Pairing of 15 active spin-½ atoms in shells of a 2:1 oblate trap: quasi-spin bounds

Above one frozen level, the model keeps five levels at ε = 0, 1, 2, 3, 4 (in model units), with room for 2, 4, 6, 9, 12 time-reversed pairs. Of the 15 spin-½ atoms, one in level 5 stays unpaired (seniority 1), and its fixed energy 4 is left out. With p_j pairs in level j, and S₊ = Σ S_j₊ creating a pair in any state,
H = 2 p₂ + 4 p₃ + 6 p₄ + 8 p₅ − G S₊S₋, G = 0.06.
Bound the lowest energy E in this sector.

Bounds are rounded outwards (lower ones down, upper ones up), and the terms that go into them to the safe side. Gaps come from the printed numbers, unless stated otherwise.

Blocking leaves Ω = 2, 4, 6, 9, 11 places for 7 pairs. The levels are quasi-spins 1, 2, 3, 9/2, 11/2, with S_j₊S_j₋ = p_j(Ω_j − p_j + 1). The Fermi sea p = (2, 4, 1, 0, 0) gives E ≤ 12 − 0.06·(2·1 + 4·1 + 1·6) = 11.28. The total quasi-spin is ≤ 16, so its Casimir gives S₊S₋ ≤ 7·26 = 182 and E ≥ 12 − 0.06·182 = 1.08. The state φ that attains 182 fills each level to 7/32, and has energy (7/32)·174 − 10.92 ≤ 27.143.

Schur complement. The state φ draws 7 of 32 places without replacement, so its energy variance is (7·25/31)·[1140/32 − (174/32)²] ≤ 34.2018. Orthogonal to φ the quasi-spin is ≤ 15, so S₊S₋ ≤ 6·25 and H ≥ 12 − 0.06·150 = 3. The lower root of (27.1425 − E)(3 − E) = 34.2018 gives E ≥ 1.657.

Two-level pieces. Write H as a sum of four pieces, each with one step of the spectrum and a share of G, so that E is at least the sum of their minima. With q pairs above level k, a piece is tridiagonal in q, for two quasi-spins that Perron–Frobenius makes maximal.
k | piece | quasi-spins | q | lowest ≥
1 | 2 q − 0.0006 S₊S₋ | 1, 15 | 5 to 7 | 9.9207
2 | 2 q − 0.036 S₊S₋ | 3, 13 | 1 to 7 | 0.4421
3 | 2 q − 0.0228 S₊S₋ | 6, 10 | 0 to 7 | −1.2365
4 | 2 q − 0.0006 S₊S₋ | 21/2, 11/2 | 0 to 7 | −0.0633
Piece 1 has diagonal (9.9208, 11.9088, 13.8992) and off-diagonal −0.0006·(√300, √336). Shifted by −9.9207, its pivots are 0.000100, 0.908, 4.0 > 0.
Piece 2 has diagonal (0.848, 1.84, 2.976, 4.256, 5.68, 7.248, 8.96) and off-diagonal −0.036·(√300, √720, √1104, √1320, √1260, √840). Shifted by −0.4421, its pivots are 0.406, 0.440, 0.413, 0.352, 0.380, 2.51, 8.1 > 0.
Piece 3 has diagonal (−0.9576, 0.5864, 2.2216, 3.948, 5.7656, 7.6744, 9.6744, 11.7656) and off-diagonal −0.0228·(√840, √1596, √2160, √2448, √2400, √1980, √1176). Shifted by 1.2365, its pivots are 0.279, 0.257, 0.233, 0.359, 3.46, 8.55, 10.8, 13 > 0.
Summing all four, E ≥ 9.063.

Barta. No off-diagonal element of H is positive, so E is at least the least local energy Hψ/ψ of any ψ > 0. With the amplitude Π x_j^p_j on each placement of the 7 pairs, Hψ/ψ = Σ 2ε_j p_j − G[7 + (Σ p_j/x_j)(Σ (Ω_j − p_j) x_j)]. For x = 1, 1, 0.2, 0.11, 0.078, the five lowest of the 244 fillings p and the highest are
(2, 4, 1, 0, 0): 12 − 0.06·(7 + 11·2.848) ≥ 9.700
(2, 0, 5, 0, 0): 20 − 0.06·(7 + 27·6.048) ≥ 9.782
(0, 0, 0, 0, 7): 56 − 0.06·(7 + (3500/39)·8.502) ≥ 9.800
(0, 0, 0, 1, 6): 54 − 0.06·(7 + 86.014·8.47) ≥ 9.867
(0, 0, 0, 2, 5): 52 − 0.06·(7 + 82.2844·8.438) ≥ 9.921
(0, 4, 0, 0, 3): 32 − 0.06·(7 + 42.4616·4.814) ≥ 19.315
So E ≥ 9.700.

Pair vibrations (RPA). Close the lowest two levels, with six pairs and energy 8. Let b = S_j₋/√Ω_j above and S_j₊/√Ω_j below. Then b†b is at most the number of excitations and [b, b†] ≤ 1, so Bogoliubov's sum of squares for true bosons, if stable, still bounds H from below. The modes solve
2/z + 4/(z − 2) + 6/(4 − z) + 9/(6 − z) + 11/(8 − z) = 1/0.06.
At z = 3.1601 the left side is at most 0.63290 + 3.44798 + 7.14371 + 3.16913 + 2.27278 < 1/0.06, so this chemical potential is stable, and the roots below that are ≤ 0.1396 and 2.5671. Their shifts from the closed levels give the zero-point energy, and the extra pair counts at the chemical potential, so E ≥ 8 + 3.1601 − (0.1396 − 0) − (2.5671 − 2) ≥ 10.453.

The projected BCS state (S₁₊ + 0.48 S₂₊ + 0.063 S₃₊ + 0.018 S₄₊ + 0.011 S₅₊)⁷|blocked⟩/7! has a squared norm of about 9.90×10⁻⁵, the t⁷ coefficient of (1 + t)² (1 + 0.2304 t)⁴ (1 + 0.003969 t)⁶ (1 + 0.000324 t)⁹ (1 + 0.000121 t)¹¹. It has ⟨p⟩ ≈ 1.98, 3.81, 1.02, 0.132, 0.0604 and, from unrounded values, Σ 2ε_j⟨p_j⟩ ≤ 12.974 and ⟨S₊S₋⟩ ≥ 37.09875, so E ≤ 12.974 − 0.06·37.09875 ≤ 10.7481. Barta's least and greatest local energies Hψ/ψ for a converged ψ > 0 (244 components, 20 ms) give 10.7095 ≤ E ≤ 10.7096, with ⟨p⟩ ≈ 1.98, 3.82, 1.02, 0.132, 0.0573. That upper bound is a gain of 0.5704 on the sea, of which this projected state misses 6.7%.

The column G = 0.06 gives the gap from each lower bound above to 10.7096, as a share of that gain. The other two use their own gains, and retuned, unrounded bounds.
method | G = 0.015 | G = 0.06 | G = 0.24 | time
Casimir | 11000% | 1688% | 108% | <1 ms
Schur | 14454% | 1587% | 77% | <1 ms
two-level pieces | 1393% | 289% | 16% | 0.1 s
Barta | 506% | 177% | 6.4% | 50 ms
bosons | 7.3% | 45% | 59% | 90 ms